Two proposed lower bounds for 10 electrons (5 up, 5 down) in a 3D trap

In the 3D continuum and in oscillator units, 10 electrons (5 up, 5 down) have H = Σ (pᵢ² + rᵢ²)/2 + Σ 0.3/rᵢⱼ, with 45 pairs. E is the lowest energy.
Test these claims.
(a) Use 1/r ≥ 3/(2·2.5) − r²/(2·2.5³). An antisymmetric state of 10 fermions needs 15 quanta, so E ≥ 3/2 + (57/2)·√(1 − 3/2.5³) + 20.25/2.5.
(b) The oscillator shells give at least 25, and by convexity the classical potential energy is at least 20.25/3^(1/3), so E ≥ 25 + 20.25/3^(1/3).

Final and intermediate bounds are rounded outwards (lower ones down, upper ones up), with their coefficients rounded in the safe direction. The gap comes from the printed bounds.

1. A determinant. Fill the unit oscillator's orbitals, labelled by Cartesian quanta: (0,0,0) (1,0,0) (0,1,0) (0,0,1) (1,1,0) for spin up; (0,0,0) (1,0,0) (0,1,0) (0,0,1) (1,0,1) for spin down. The pair distribution follows from the form factors ⟨a|e^(ik·r)|b⟩, quoted without e^(−x/2), where x = k²/2. Each mode contributes the Laguerre polynomial Lₙ(y) on the diagonal, and the squared modulus (m!/n!)y^(n−m)[Lₘ^(n−m)(y)]² between m < n quanta, with y half the square of that component of k. The squared form factors between different orbitals average to x/3 for (0,0,0)(1,0,0), (0,0,0)(0,1,0), (0,0,0)(0,0,1); x²/15 for (0,0,0)(1,1,0), (1,0,0)(0,1,0), (1,0,0)(0,0,1), (0,1,0)(0,0,1), (0,0,0)(1,0,1); x/3 − 2x²/15 + x³/35 for (1,0,0)(1,1,0), (0,1,0)(1,1,0), (1,0,0)(1,0,1), (0,0,1)(1,0,1); x³/105 for (0,0,1)(1,1,0), (0,1,0)(1,0,1).
Averaged over directions, the square of the diagonal form factors' sum is 100 − 200x/3 + 208x²/15 − 32x³/35 + 8x⁴/315.
Exchange removes the sum of all squared moduli, 5 + 19x²/15 + 2x³/105 + x⁴/105 (spin up) and 5 + 19x²/15 + 2x³/105 + x⁴/105 (spin down).
Halving the rest, Σ⟨e^(ik·rᵢⱼ)⟩ = (45 − 100x/3 + 17x²/3 − 10x³/21 + x⁴/315)e^(−x). By Fourier transformation, xʲe^(−x) adds to ⟨rˢ⟩ the Gaussian's value times (−s/2)(1 − s/2)…(j − 1 − s/2).
In Σ⟨1/rᵢⱼ⟩ the powers of x count as 1, 1/2, 3/4, 15/8, … times √(2/π), which gives (45 − 50/3 + 17/4 − 25/28 + 1/48)·√(2/π) ≤ 25.302.
No particle can lose a quantum, so the centre of mass is in its ground state, and the relative motion has the oscillator energy 10 + 27/2 = 47/2, half of it kinetic.

2. The upper bound. Stretching only the relative coordinates by t gives ⟨H⟩ ≤ 3/2 + 47/(4t²) + 47t²/4 + 7.5906/t. At t = 1.08, E ≤ 32.308.

3. A bound that holds. 1/r is convex in r², so 1/r ≥ 3/(2d) − r²/(2d³) for any d > 0, which leaves a solvable oscillator. The sum of rᵢⱼ² is the particle number times the sum of squared distances from the centre of mass, so only the relative modes soften, to a frequency Ω. Here Ω² = 1 − 3/d³ and the constant is 20.25/d. Filling shells, the relative modes give at least (47/2)Ω. At and near the optimized d:
d = 2.2: Ω = √(1 − 3/2.2³) ≥ 0.8475 and E ≥ 3/2 + (47/2)·0.8475 + 20.25/2.2 ≥ 30.620
d = 2.4: Ω = √(1 − 3/2.4³) ≥ 0.8848 and E ≥ 3/2 + (47/2)·0.8848 + 20.25/2.4 ≥ 30.730
d = 3: Ω = √(1 − 3/3³) ≥ 0.9428 and E ≥ 3/2 + (47/2)·0.9428 + 20.25/3 ≥ 30.405

4. The claims.
(a) comes to 35.218 (rounded down), and is false: the trial state lies at least 2.91 below it. The spatial function is antisymmetric only within the 5 up and the 5 down, which needs ten quanta.
(b) comes to 39.040 (rounded down), and is false: the trial state lies at least 6.732 below it. Both numbers use the whole trap.

Result: 30.730 ≤ E ≤ 32.308. The gap is 21.6% of the trial energy's rise above the free level, 32.308 − 25 = 7.308.